Sums of squares for the gap of the q-deformed AKLT chain at q = 3

On an infinite chain with the spin-1 states |+⟩, |0⟩, |−⟩, Ω has amplitudes ⋯A(s₁)A(s₂)⋯, where
A(+) = [[0,10], [0,0]]
A(0) = [[1,0], [0,−9]]
A(−) = [[0,0], [−3,0]]
In H = Σhᵢ, each h projects 2 adjacent sites on the kernel of their density matrix in Ω. Bound the bulk gap Δ.

All bounds are rounded outwards (lower ones down, upper ones up). The percentage width comes from the printed bounds, as does the percentage after “at least”, which is rounded down.

The entries of A(s₁)A(s₂) give the 2-site states that occur in Ω:
(1,1): −30|+−⟩ + |00⟩
(1,2): −90|+0⟩ + 10|0+⟩
(2,1): 27|0−⟩ − 3|−0⟩
(2,2): 81|00⟩ − 30|−+⟩
They span 4 of 9 dimensions. Products of length 2 span all 2×2 matrices and 3 sites have exactly 4 zero-energy states. So on any longer stretch those differ only by their end indices, and Ω is the infinite chain's only one. The range of h, split into the parts P that it does not mix, is the orthogonal complement, spanned by these orthogonal vectors (squared norms in brackets):
P₁: φ₁ = |++⟩ (1)
P₂: φ₂ = |−−⟩ (1)
P₃: φ₃ = |+0⟩ + 9|0+⟩ (82)
P₄: φ₄ = |+−⟩ + 30|00⟩ + 81|−+⟩ (7462)
P₅: φ₅ = |0−⟩ + 9|−0⟩ (82)

The transfer map E(X) = ΣA(s)XA(s)ᵀ is [[1,100], [9,81]] on X₁₁,X₂₂ and −9 on X₁₂ (likewise transposed). From (x + 9)³(x − 91) = 0 its top eigenvalue is λ = 91, with left eigenvector L = diag(1, 10) and right R = diag(10, 9). The next in modulus is −9, so the correlation length is 0.432.

Upper bound. Superpose, with phases zˣ = e^(ikx), the states in which site x has B in place of A, where B(+) = e₂₂, B(0) = 0, B(−) = 0 in matrix units eᵢⱼ. A term of H feels only the copies with B under it, and each φ with N ≠ 0 contributes:
φ | N = ⟨φ|BA + zAB⟩ | tr(N†LNR)/‖φ‖²
φ₁ | 10ze₁₂ | 900
φ₃ | (−9−81z)e₂₂ | 7290 + (65610/41) cos k
φ₄ | −3e₂₁ | 450/3731
The sum 8190 + (65610/41) cos k, over λ²tr(LR) = 828100, is the energy per site: 0.007958 at k = π. Copies 0,1,2,3 sites apart overlap by 9/910, 0, 0, 0, and the Fourier sum of all overlaps is the squared norm per site, 9/910. So Δ ≤ 0.805. The single mode Σₓe^(ikx)(Oₓ − ⟨O⟩)Ω with O = Sᶻ and k = π gives 0.804. Optimizing B on 1, 2, 3, 4, 5 sites (8, 24, 72, 216, 648 parameters, 3 s) gives Δ ≤ 0.80317, 0.802361, 0.802361, 0.802361, 0.802361 at k = π.

A short certificate, checked exactly, is M = {h₁,h₂} + (9/82)h₁ + (9/82)h₂ ≥ 0, with h² = h. The anticommutators have total weight 1 at distance 1, as in H², and farther terms commute and have products ≥ 0. So the translates of M add up to at most H² − (32/41)H, and Δ ≥ 32/41.

Lower bounds. Let εₘ be the least nonzero level of m consecutive terms with open ends. Terms more than 1 apart commute, so their products are ≥ 0, and ‖h‖ ≤ 1. Squaring the block and adding its translates, as Knabe did, then gives Δ ≥ (mεₘ − 1)/(m − 1). More flexibly, a semidefinite program makes Σᵢⱼhᵢhⱼ/(m − |i − j|) − γΣhᵢ/m + Y⊗1 − 1⊗Y ≥ 0 on the block, where Y acts on the excited states of m − 1 terms, within each class of strings that they connect. Over all translates Y cancels and only distant products are missing, so H² ≥ γH and Δ ≥ γ.
m | largest matrix | εₘ ≥ | Knabe | unknowns in Y | γ | seconds
2 | 7 | 73/82 | 32/41 | 5 | 0.780 | 0.04
3 | 19 | 0.8530 | 0.7795 | 59 | 0.80194 | 0.07
4 | 51 | 0.8356 | 0.7808 | 525 | 0.802359 | 0.3
5 | 141 | 0.8260 | 0.7825 | – | not run | 0.06
6 | 393 | 0.8200 | 0.784 | – | not run | 0.4

What mattered at m = 4. Each version of that inequality is limited by a worst block state (uncertified), whose products at distance 0, 1, … add up to about the best γ, in units of its energy. With Y = 0 it has 14, 36, 36, 14% of its energy on successive terms (averaged over degenerate states), whereas Y forces equal shares.
version | % of its energy in the leading parts of h | products by distance | γ
Y = 0 | P₃: 33, P₅: 33, P₄: 23, P₁: 6, the rest: 6 (100% in all before rounding) | 1.000, −0.220, 0.001, ≈0 | 0.781
no products beyond distance 1 | P₄: 80, P₃: 9, P₅: 9, P₁: 1, the rest: 1 | 1.000, −0.209 | 0.791
full | P₃: 34, P₅: 34, P₄: 24, P₁: 4, the rest: 4 | 1.000, −0.199, 0.002, ≈0 | 0.802359
The best trial state puts 4, 4, 30, 32, 30% of its energy in P₁, P₂, P₃, P₄, P₅ (averaged over 3 degenerate ones).

So 0.802359 ≤ Δ ≤ 0.802361, a width of under 0.001% of the upper bound. The level ε₆ exceeds Δ by at least 2.1%. A ring of 9 sites has gap 0.814 (uncertified), but these bounds are for the infinite chain.